Pairing of 9 active electrons in levels of a ring: quasi-spin bounds

Above four frozen levels, the model keeps six levels (m=±4, m=±5, m=±6, m=±7, m=±8, m=±9) at ε = 0, 9, 20, 33, 48, 65 (in model units), with room for 2, 2, 2, 2, 2, 2 time-reversed pairs. Of the 9 electrons, one in m=±5 stays unpaired (seniority 1), and its fixed energy 9 is left out. With p_j pairs in level j, and S₊ = Σ S_j₊ creating a pair in any state,
H = 18 p₂ + 40 p₃ + 66 p₄ + 96 p₅ + 130 p₆ − G S₊S₋, G = 30.
Bound the lowest energy E in this sector.

Bounds are rounded outwards (lower ones down, upper ones up), and the terms that go into them to the safe side. Gaps come from the printed numbers, unless stated otherwise.

Blocking leaves Ω = 2, 1, 2, 2, 2, 2 places for 4 pairs. The levels are quasi-spins 1, 1/2, 1, 1, 1, 1, with S_j₊S_j₋ = p_j(Ω_j − p_j + 1). The Fermi sea p = (2, 1, 1, 0, 0, 0) gives E ≤ 58 − 30·(2·1 + 1·1 + 1·2) = −92. The total quasi-spin is ≤ 11/2, so its Casimir gives S₊S₋ ≤ 4·8 = 32 and E ≥ 58 − 30·32 = −902. The state φ that attains 32 fills each level to 4/11, and has energy (4/11)·682 − 960 ≤ −712.0.

Cauchy–Schwarz. With weights w = 0.22, 0.1, 0.19, 0.18, 0.16, 0.15 of sum 1, S₊S₋ ≤ Σ S_j₊S_j₋/w_j, so H ≥ Σ f_j(p_j) with convex f_j:
f₁ = −(30/0.22) p(3 − p), increments −272.7, 0
f₂ = 18 p − (30/0.1) p(2 − p), increments −282.0
f₃ = 40 p − (30/0.19) p(3 − p), increments −275.8, 40.0
f₄ = 66 p − (30/0.18) p(3 − p), increments −267.3, 66.0
f₅ = 96 p − (30/0.16) p(3 − p), increments −279.0, 96.0
f₆ = 130 p − (30/0.15) p(3 − p), increments −270.0, 130.0
The 4 smallest increments end at −272.7 (next: −270.0) and give p = (1, 1, 1, 0, 1, 0), so E ≥ −272.73 − 282 − 275.79 + 0 − 279 + 0 ≥ −1109.6.

Pair vibrations (RPA). Close the lowest two levels, with three pairs and energy 18. Let b = S_j₋/√Ω_j above and S_j₊/√Ω_j below. Then b†b is at most the number of excitations and [b, b†] ≤ 1, so Bogoliubov's sum of squares for true bosons, if stable, still bounds H from below. Give the bosons the coupling 2.2, and bound the other 27.8 of G by the Casimir. The modes solve
2/z + 1/(z − 18) + 2/(40 − z) + 2/(66 − z) + 2/(96 − z) + 2/(130 − z) = 1/2.2.
At z = 29.89 the left side is at most 0.06692 + 0.08411 + 0.19783 + 0.05539 + 0.03026 + 0.01998 < 1/2.2, so this chemical potential is stable, and the roots below that are ≤ 4.96 and 24.83. Their shifts from the closed levels give the zero-point energy, and the extra pair counts at the chemical potential, so E ≥ 18 + 29.89 − (4.96 − 0) − (24.83 − 18) − 27.8·32 ≥ −853.5.

Two-level pieces. Write H as a sum of five pieces, each with one step of the spectrum and a share of G, so that E is at least the sum of their minima. With q pairs above level k, a piece is tridiagonal in q, for two quasi-spins that Perron–Frobenius makes maximal.
k | piece | quasi-spins | q | lowest ≥
1 | 18 q − 3.9 S₊S₋ | 1, 9/2 | 2 to 4 | −69.25
2 | 22 q − 5.4 S₊S₋ | 3/2, 4 | 1 to 4 | −113.55
3 | 26 q − 6.9 S₊S₋ | 5/2, 3 | 0 to 4 | −170.31
4 | 30 q − 7.8 S₊S₋ | 7/2, 2 | 0 to 4 | −212.51
5 | 34 q − 6 S₊S₋ | 9/2, 1 | 0 to 2 | −173.64
Piece 1 has diagonal (−34.2, −35.7, −21.6) and off-diagonal −3.9·(√42, √48). Shifted by 69.25, its pivots are 35.1, 15.3, 0.0072 > 0.
Piece 2 has diagonal (−37.4, −53.2, −47.4, −20) and off-diagonal −5.4·(√42, √72, √60). Shifted by 113.55, its pivots are 76.2, 44.3, 18.7, 0.096 > 0.
Piece 5 has diagonal (−144, −104, −40) and off-diagonal −6·(√48, √42). Shifted by 173.64, its pivots are 29.6, 11.3, 0.31 > 0.
Summing all five, E ≥ −739.3.

Barta. No off-diagonal element of H is positive, so E is at least the least local energy Hψ/ψ of any ψ > 0. With the amplitude Π x_j^p_j on each placement of the 4 pairs, Hψ/ψ = Σ 2ε_j p_j − G[4 + (Σ p_j/x_j)(Σ (Ω_j − p_j) x_j)]. For x = 1, 0.947, 0.878, 0.808, 0.745, 0.68, the five lowest of the 75 fillings p and the highest are
(2, 0, 2, 0, 0, 0): 80 − 30·(4 + 4.27791·5.413) ≥ −734.7
(0, 0, 2, 2, 0, 0): 212 − 30·(4 + 4.7532·5.797) ≥ −734.7
(2, 1, 1, 0, 0, 0): 58 − 30·(4 + 4.195·5.344) ≥ −734.6
(0, 0, 0, 2, 2, 0): 324 − 30·(4 + 5.1599·6.063) ≥ −734.6
(0, 0, 0, 0, 2, 2): 452 − 30·(4 + 5.6258·6.319) ≥ −734.5
(1, 1, 0, 0, 0, 2): 278 − 30·(4 + 4.99715·5.862) ≥ −720.8
So E ≥ −734.7.

The projected BCS state (S₁₊ + 0.94 S₂₊ + 0.88 S₃₊ + 0.81 S₄₊ + 0.74 S₅₊ + 0.68 S₆₊)⁴|blocked⟩/4! has a squared norm of about 78.5, the t⁴ coefficient of (1 + t)² (1 + 0.8836 t) (1 + 0.7744 t)² (1 + 0.6561 t)² (1 + 0.5476 t)² (1 + 0.4624 t)². It has ⟨p⟩ ≈ 0.926, 0.429, 0.788, 0.702, 0.615, 0.539 and, from unrounded values, Σ 2ε_j⟨p_j⟩ ≤ 214.7385 and ⟨S₊S₋⟩ ≥ 31.455109, so E ≤ 214.7385 − 30·31.455109 ≤ −728.914. Barta's least and greatest local energies Hψ/ψ for a converged ψ > 0 (75 components, 20 ms) give −728.938 ≤ E ≤ −728.937, with ⟨p⟩ ≈ 0.925, 0.431, 0.788, 0.705, 0.618, 0.532. That upper bound is a gain of 636.937 on the sea, of which this projected state misses 0.0036%.

The column G = 30 gives the gap from each lower bound above to −728.937, as a share of that gain. The other two use their own gains, and retuned, unrounded bounds.
method | G = 7.5 | G = 30 | G = 120 | time
Casimir | 170% | 27% | 6.1% | <1 ms
Cauchy–Schwarz | 122% | 60% | 47% | 40 ms
bosons | 105% | 20% | 4.5% | 0.2 s
two-level pieces | 33% | 1.6% | 0.087% | 0.1 s
Barta | 19% | 0.90% | 0.048% | 40 ms